Weighted cluster bounds for the t–J model on a chain with four-rings and four sites per cell at n = 1/2

Spin-½ electrons move on an infinite one-dimensional lattice with sites A, B, C and D in each cell, and the operators c are projected so that no site is doubly occupied. Each cell's bonds, with the far end's cell offset in brackets, are of three types:
  α: A–D
  β: B–D, C–D
  γ: A–D(1), D–A(1)
Coordination numbers are 3 for A, 1 for B and C, and 5 for D.

  H = Σ_bonds [−t T_ij + J(S_i·S_j − (1/4) n_i n_j)],

with T_ij = Σ_σ (c†_iσ c_jσ + h.c.), n_i = n_i↑ + n_i↓ and S_i the spin at i. Here t = 1 and J = 0.5. There are n = 1/2 electrons per site, or 2 per cell, and e is the ground-state energy per site. How well do clusters of 2 to 10 sites bound e from below?

Bounds are rounded outwards (lower ones down, upper ones up). Unless stated otherwise, gaps and percentages come from the printed numbers.

Single bonds. First write H as a sum of two-site operators h.
  α, 1 per cell (1 = A, 2 = D): h = −T_12 + 0.5 S_1·S_2 − 0.125 n_1 n_2. With N = 0 to 2 electrons the lowest levels are 0, −1 and −0.5.
  β, 2 per cell (1 = B, 2 = D): the same h as α.
  γ, 2 per cell (1 = A, 2 = D): the same h as α.
The minima add, so e ≥ [−1 + 2 × (−1) + 2 × (−1)]/4 = −1.2500.

Upper bounds come from trial states. Uncorrelated sites, filled at random, have energy −5/128. A Fermi sea with one fixed spin direction on each site (a net spin of 0.25 per site) gives e ≤ −0.5328. Matrix-product states of bond dimension 16, 40 and 100 give e ≤ −0.6921, −0.7051 and −0.7077. A gap is the distance from a lower bound to −0.7077, relative to the energy −5/128 + 0.7077 ≈ 0.6686 gained over the uncorrelated sites.

Anderson's clusters. Averaging a ground state over the lattice's symmetries keeps its energy and gives equivalent terms equal means. The equivalent sites are B ~ C. So if a cluster operator h has the same total coefficient, for each type of term, as one cell of H − μ Σ n_i, then 4e − 2μ = ⟨h⟩, which is at least the lowest level λ of h over all sectors of particle number and Sᶻ. Each bound has its own best μ, and a cluster's means refer to a mixture of the lowest states of h with the right density. Several clusters (I, II, …) may share h, and then their λ add. In equal sharing, each of them counts once for every symmetric copy that it has per cell. The table gives the lower bound on e when each total is shared equally, and when the shares are optimized. Sites are named by position, so B1 is site B of cell 1.
row | sites | shape | bonds | largest sector | equal weights | optimized | gap | seconds
(a) | A0 B0 D0; A0 D0 A1 | path; path | 1α 1β; 1α 1γ | 6 | −1.0820 | −1.0742 | 55% | 0.1
(b) | A0 B0 D0; A0 B1 D1 | path; path | 1α 1β; 1β 1γ | 6 | −0.9857 | −0.9857 | 42% | 0.1
(c) | A0 B0 D0 A1 | star | 1α 1β 1γ | 12 | −0.9516 | −0.9494 | 36% | <0.1
(d) | A0 B0 D0 D1 | path | 1α 1β 1γ | 12 | −1.0710 | −1.0696 | 54% | <0.1
(e) | A0 B0 D0 A1 D1 | 4-ring, one dangling site | 2α 1β 2γ | 30 | −0.9196 | −0.8819 | 26% | 0.2
(f) | D0 A1 B1 D1 D2 | tree | 1α 1β 2γ | 30 | −0.9579 | −0.9573 | 37% | 0.1
(g) | A0 B0 C0 D0 A1 D1 | 4-ring, two dangling sites | 2α 2β 2γ | 90 | −0.8573 | −0.8222 | 17% | 0.2
(h) | A0 A1 B1 C1 D1 A2 | star | 1α 2β 2γ | 90 | −0.7521 | −0.7521 | 6.6% | 0.1
(i) | A0 D0 A1 B1 D1 A2 D2 | two 4-rings, one dangling site | 3α 1β 4γ | 210 | −0.8684 | −0.8129 | 16% | 0.5
(j) | A0 D0 A1 B1 C1 D1 A2 | 4-ring, three dangling sites | 2α 2β 3γ | 210 | −0.8038 | −0.7413 | 5.0% | 0.6
(k) | A0 D0 A1 B1 C1 D1 A2 D2 | two 4-rings, two dangling sites | 3α 2β 4γ | 560 | −0.7927 | −0.7348 | 4.1% | 0.9
(l) | A0 D0 A1 B1 D1 A2 D2 A3 D3 | three 4-rings, one dangling site | 4α 1β 6γ | 1680 | −0.9024 | −0.8084 | 15% | 6
(m) | A0 D0 A1 B1 C1 D1 A2 D2 D3 | two 4-rings, three dangling sites | 3α 2β 5γ | 1680 | −0.8014 | −0.7331 | 3.8% | 3
(n) | A0 D0 A1 B1 C1 D1 A2 D2 A3 D3 | three 4-rings, two dangling sites | 4α 2β 6γ | 4200 | −0.8172 | −0.7329 | 3.8% | 14
(o) | D0 A1 D1 A2 B2 C2 D2 A3 D3 D4 | two 4-rings, four dangling sites | 3α 2β 6γ | 4200 | −0.8069 | −0.7324 | 3.7% | 5
With equal weights (d), (f), (i), (j), (k), (l), (m), (n) and (o) each lose to some smaller cluster. Optimized, (j) with 7 sites beats every equal-weight row. At equal size, optimized (h) beats (g), (j) beats (i), (m) beats (l) and (o) beats (n) despite having fewer bonds.

Number the sites as listed, from 1. Row (a) has bonds α 13, β 23 in I and α 12, γ 23 in II. Its optimized weights, at μ = −0.24, round to
  h on I = −0.55 T_13 − 2 T_23 + 0.25 S_1·S_3 + S_2·S_3 − 0.055 n_1 n_3 − 0.25 n_2 n_3 + 0.13 n_1 + 0.48 n_2 + 0.34 n_3.
  h on II = −0.45 T_12 − 2 T_23 + 0.25 S_1·S_2 + S_2·S_3 − 0.07 n_1 n_2 − 0.25 n_2 n_3 + 0.19 n_1 − 0.08 n_3 − 0.1 n_2.
With 0, 1, 2, … electrons the lowest levels are about 0.00, −1.679, −1.684, −0.12 on I; 0.00, −2.134, −2.135, −1.07 on II. The proved minima give e ≥ [−1.6839 − 2.1351 − 0.24 × 2]/4 ≥ −1.0748. A separate certificate, not shown, has less rounded coefficients, and its own minima over all particle numbers give −1.0742.

Row (e) has bonds α 13 45, β 23, γ 15 34. Its optimized weights, at μ = −0.19, round to
  h = −0.61 T_13 − 0.39 T_45 − 2 T_23 − 0.14 T_15 − 1.86 T_34 − 0.13 S_1·S_3 + 0.63 S_4·S_5 + S_2·S_3 + 0.06 S_1·S_5 + 0.94 S_3·S_4 + 0.155 n_1 n_3 − 0.28 n_4 n_5 − 0.25 n_2 n_3 + 0.11 n_1 n_5 − 0.36 n_3 n_4 − 0.41 n_1 + 0.6 n_4 + 0.38 n_2 + 0.2 n_3 − 0.01 n_5.
The levels are about 0.00, −2.51, −3.148, −3.147, −3.117, −1.22. The proved minimum gives e ≥ [−3.1478 − 0.19 × 2]/4 ≥ −0.8820. A separate certificate with less rounded coefficients gives −0.8819.

Row (g) has bonds α 14 56, β 24 34, γ 16 45. Its optimized weights, at μ = −0.05, round to
  h = −0.78 T_14 − 0.22 T_56 − 2(T_24 + T_34)/2 − 0.92 T_16 − 1.08 T_45 + 0.51 S_1·S_4 − 0.01 S_5·S_6 + (S_2·S_4 + S_3·S_4)/2 + 0.81 S_1·S_6 + 0.19 S_4·S_5 + 0.085 n_1 n_4 − 0.21 n_5 n_6 − 0.25(n_2 n_4 + n_3 n_4)/2 − 1.21 n_1 n_6 + 0.96 n_4 n_5 + 0.84 n_1 − 0.79 n_5 + 0.1(n_2 + n_3)/2 − 0.83 n_4 + 0.88 n_6.
The levels are about 0.00, −2.51, −3.186, −3.189, −3.190, −3.02, −1.60. The proved minimum gives e ≥ [−3.1905 − 0.05 × 2]/4 ≥ −0.8227. A separate certificate with less rounded coefficients gives −0.8222.

Row (k) has bonds α 12 36 78, β 46 56, γ 16 23 38 67. In its certificate, at μ = 0.07, h is the sum over rows of the coefficient times the average of the operators.
operators | equal share | mean at equal shares (uncertified) | optimized coefficient, rounded
T_ij on α bonds, total −1:
  T_12, T_78 | 2/3 | 0.62 | −0.19
  T_36 | 1/3 | 0.16 | −0.81
T_ij on γ bonds, total −2:
  T_16, T_67 | 1/2 | 0.43 | −1.62
  T_23, T_38 | 1/2 | 0.65 | −0.38
S_i·S_j on α bonds, total 0.5:
  S_1·S_2, S_7·S_8 | 2/3 | −0.02 | 0.16
  S_3·S_6 | 1/3 | −0.0005 | 0.34
n_i n_j on α bonds, total −0.125:
  n_1 n_2, n_7 n_8 | 2/3 | 0.17 | −0.26
  n_3 n_6 | 1/3 | 0.28 | 0.135
S_i·S_j on γ bonds, total 1:
  S_1·S_6, S_6·S_7 | 1/2 | −0.07 | 0.78
  S_2·S_3, S_3·S_8 | 1/2 | −0.01 | 0.22
n_i n_j on γ bonds, total −0.25:
  n_1 n_6, n_6 n_7 | 1/2 | 0.24 | 0.33
  n_2 n_3, n_3 n_8 | 1/2 | 0.16 | −0.58
n_i on A, total −0.07:
  n_1, n_7 | 2/3 | 0.48 | −0.32
  n_3 | 1/3 | 0.50 | 0.25
n_i on D, total −0.07:
  n_2, n_8 | 2/3 | 0.54 | 0.46
  n_6 | 1/3 | 0.57 | −0.53
The terms that leave no choice add −2(T_46 + T_56)/2 + (S_4·S_6 + S_5·S_6)/2 − 0.25(n_4 n_6 + n_5 n_6)/2 − 0.14(n_4 + n_5)/2.
The levels are about 0.00, −2.30, −3.080, −3.080, −3.079, −3.077, −3.054, −2.95, −1.81. The proved minimum gives e ≥ [−3.0801 + 0.07 × 2]/4 ≥ −0.7351. A separate certificate with less rounded coefficients gives −0.7348. Equal weights let ⟨T_12⟩ exceed ⟨T_36⟩ by 0.46, and the optimum brings both to about 0.43.

Reweighting (k) gains 0.0579, or 68% of its gap at equal weights. By the unrounded bounds of separate runs, reweighting only T_ij gives 66% of that gain, only n_i n_j gives 13%, only S_i·S_j gives 3% and only n_i gives under 1%. Reweighting all but T_ij gives 49%, all but n_i n_j gives 98%, all but S_i·S_j gives 93% and all but n_i gives 94%.

The gap 0.0271 of (k) splits among the terms of H by the difference of their uncertified means:
term | coefficient per site | mean in the bound | in the best trial state | part of the gap
T_ij on α bonds | −0.25 | 0.4276 | 0.4162 | 0.0029
T_ij on β bonds | −0.5 | 0.5703 | 0.6034 | −0.0166
T_ij on γ bonds | −0.5 | 0.5140 | 0.4324 | 0.0408
S_i·S_j on α bonds | 0.125 | −0.0415 | −0.0506 | −0.0011
n_i n_j on α bonds | −1/32 | 0.2191 | 0.2358 | −0.0005
S_i·S_j on β bonds | 0.25 | −0.1096 | −0.1256 | −0.0040
n_i n_j on β bonds | −0.0625 | 0.2236 | 0.2076 | 0.0010
S_i·S_j on γ bonds | 0.25 | −0.0774 | −0.0529 | 0.0061
n_i n_j on γ bonds | −0.0625 | 0.2077 | 0.2331 | −0.0016
These approximate parts add up to 0.0270.

Result: −0.7324 ≤ e ≤ −0.7077, a gap of 3.7%. The lower bound comes from row (o), by a separate certificate that is not shown. The best mean-field energy found, −0.5328, is too high by 0.1749 to 0.1996.